Lower bounds from smaller clusters, for charges (−1, +2, +3, −2, −2) of masses (10, 3, 1.5, 1, 1) in a plane

Five point charges move in a continuous plane, with H = Σ pᵢ²/2mᵢ + Σᵢ<ⱼ qᵢqⱼ/rᵢⱼ and ħ = 1. Particles 1 to 5 have charges −1, +2, +3, −2, −2 and masses 10, 3, 1.5, 1, 1. E is the bottom of the spectrum, at zero total momentum, with identical particles symmetric in space. Labels such as 12 name groups of particles. Bound E by splitting H.

Bounds are rounded outwards (lower ones down, upper ones up), with each ν in the sums over pairs rounded down. Gaps, and percentages of them, come from the printed numbers.

If H is split into pieces, E is at least the sum of their ground energies. An attraction −g/r with kinetic energy νk²/2, where the momentum k is conjugate to the separation, has the ground energy −2g²/ν. An isolated pair has ν = 1/mᵢ + 1/mⱼ:
attracting pairs | g | ν | energy alone
12 | 2 | 13/30 | −18.46
13 | 3 | 23/30 | −23.48
24, 25 | 4 | 4/3 | −24
34, 35 | 6 | 5/3 | −43.2

Drop the repulsions (14, 15, 23, 45) and divide each particle's kinetic energy equally among its attractions. Rounded down, the pairs get ν₁₂ = 0.1611; ν₁₃ = 0.2722; ν₂₄ = ν₂₅ = 11/18; ν₃₄ = ν₃₅ = 13/18, so E ≥ −2[4/0.1611 + 9/0.2722 + 2 × 16/(11/18) + 2 × 36/(13/18)] ≥ −419.90. Better, particle 1 gives 0.53 to 12 and 0.47 to 13; 2 gives 0.58 to 12, 0.21 to 24 and 0.21 to 25; 3 gives 0.49 to 13, 0.26 to 34 and 0.25 to 35; 4 gives 0.43 to 24 and 0.57 to 34; 5 gives 0.43 to 25 and 0.57 to 35. Then ν₁₂ = 0.2463; ν₁₃ = 0.3736; ν₂₄ = ν₂₅ = 0.5; ν₃₄ = 0.7433; ν₃₅ = 0.7366, and E ≥ −2[4/0.2463 + 9/0.3736 + 2 × 16/0.5 + 36/0.7433 + 36/0.7366] ≥ −403.28.

At zero total momentum p₁ can be eliminated, and any combination Σcₙpₙ with cⱼ − cᵢ = 1 (and c₁ = 0) is conjugate to the separation of i and j. A semidefinite program picks
k₁₂ = p₂ + 0.33p₃ + 0.49p₄ + 0.49p₅, ν₁₂ = 0.274
k₁₃ = 0.27p₂ + p₃ + 0.48p₄ + 0.48p₅, ν₁₃ = 0.455
k₂₄ = −0.27p₂ + 0.13p₃ + 0.73p₄, ν₂₄ = 0.759
k₂₅ = −0.27p₂ + 0.13p₃ + 0.73p₅, ν₂₅ = 0.759
k₃₄ = 0.08p₂ − 0.33p₃ + 0.67p₄ − 0.05p₅, ν₃₄ = 1.148
k₃₅ = 0.08p₂ − 0.33p₃ − 0.05p₄ + 0.67p₅, ν₃₅ = 1.148
To three decimals, Σνk² is 0.433p₂² + 0.761p₃² + 1.093p₄² + 1.093p₅² + 0.199p₂·p₃ + 0.201p₂·p₄ + 0.201p₂·p₅ + 0.2p₃·p₄ + 0.2p₃·p₅ + 0.187p₄·p₅, and twice the kinetic energy is 0.433p₂² + 0.767p₃² + 1.1p₄² + 1.1p₅² + 0.2p₂·p₃ + 0.2p₂·p₄ + 0.2p₂·p₅ + 0.2p₃·p₄ + 0.2p₃·p₅ + 0.2p₄·p₅. Unrounded, the latter minus the former is positive semidefinite. So E ≥ −2[4/0.274 + 9/0.455 + 2 × 16/0.759 + 2 × 36/1.148] ≥ −278.52.

A triple can also keep part of a repulsion. Each takes a positive part of the kinetic form, which fixes its three ν (rounded here, with their shares of the isolated values; the rest of each is spent in triples that lack that pair). Its energy is at least inf (hφ)/φ for its Hamiltonian h and any φ > 0 (Barta). Here log φ is a polynomial of 255 terms in compactified distances, and Bernstein expansions verify the infimum. With optimized shares:
123: potential −1.04/r₁₂ − 1.23/r₁₃ + 1.44/r₂₃, with ν₁₂ = 0.1736 (40%), ν₁₃ = 0.2280 (30%), ν₂₃ = 0.0533 (5.3%). Its pair 13 alone would have −13.27, and the triple is above −13.488.
124 (and likewise 125): potential −0.48/r₁₂ − 0.88/r₂₄ + 0.72/r₁₄, with ν₁₂ = 0.09000 (21%), ν₂₄ = 0.22462 (17%), ν₁₄ = 0.05161 (4.7%). Its pair 24 alone would have −6.895, and the triple is above −7.003.
245: potential −0.72/r₂₄ − 0.72/r₂₅ + 0.96/r₄₅, with ν₂₄ = 0.1675 (13%), ν₂₅ = 0.1675 (13%), ν₄₅ = 0.0409 (2.0%). Its pair 24 alone would have −6.190, and the triple is above −6.288.
134 (and likewise 135): potential −0.885/r₁₃ − 1.38/r₃₄ + 1.28/r₁₄, with ν₁₃ = 0.1797 (23%), ν₃₄ = 0.3439 (21%), ν₁₄ = 0.0615 (5.6%). Its pair 34 alone would have −11.08, and the triple is above −11.275.
345: potential −2.34/r₃₄ − 2.34/r₃₅ + 3.04/r₄₅, with ν₃₄ = 0.5203 (31%), ν₃₅ = 0.5203 (31%), ν₄₅ = 0.1629 (8.1%). Its pair 34 alone would have −21.05, and the triple is above −21.508.
234 (and likewise 235): potential −2.4/r₂₄ − 2.28/r₃₄ + 2.28/r₂₃, with ν₂₄ = 0.7061 (53%), ν₃₄ = 0.6537 (39%), ν₂₃ = 0.0497 (5.0%). Its pair 24 alone would have −16.31, and the triple is above −21.004.
So E ≥ −13.488 − 2 × 7.003 − 6.288 − 2 × 11.275 − 21.508 − 2 × 21.004 ≥ −119.85.

From above, 300 correlated Gaussians give E ≤ −88.64, in ball arithmetic. Relative to that energy:
pieces | E ≥ | gap | seconds
pairs, equal shares | −419.90 | 374% | –
pairs, tuned shares | −403.28 | 355% | –
pairs, mixed momenta | −278.52 | 214% | 0.05
triples | −119.85 | 35% | 330
Thus −119.85 ≤ E ≤ −88.64, from the row for triples. Triples close 84% of the gap that pairs leave.

The rest is uncertified. The triples' own trial energies add up to −118.24, so up to about 5.2% of their gap comes from bounding them, and the rest from the splitting. With the repulsions dropped, the best triples would give about −264. In the Gaussian state the repulsion is 29.7 (14, 15), 38.7 (23) and 25.1 (45), or 49% of the pairs' gap of 189.88. Each triple's mean in that state exceeds its bound. The last column is the loss, relative to |E|, of the best splitting without that triple and its copies.
triple | mean | excess, over all copies | loss without it
123 | −10.810 | 2.678 | 3.8%
124 (×2) | −4.593 | 4.820 | 4.3%
245 | −3.077 | 3.211 | 0.77%
134 (×2) | −7.528 | 7.494 | 12%
345 | −15.971 | 5.537 | 11%
234 (×2) | −17.271 | 7.466 | 40%

The relaxations' optimal ⟨1/r⟩, beside the Gaussian state's:
pairs | coupling | pairs' optimum | triples' optimum | Gaussians
12 | −2 | 29.2 | 16 | 13.8
13 | −3 | 26.4 | 15 | 11.2
14, 15 | +2 | dropped | 5.4 | 7.43
23 | +6 | dropped | 5.5 | 6.45
24, 25 | −4 | 21.1 | 11 | 9.15
34, 35 | −6 | 20.9 | 12 | 11.4
45 | +4 | dropped | 4.1 | 6.27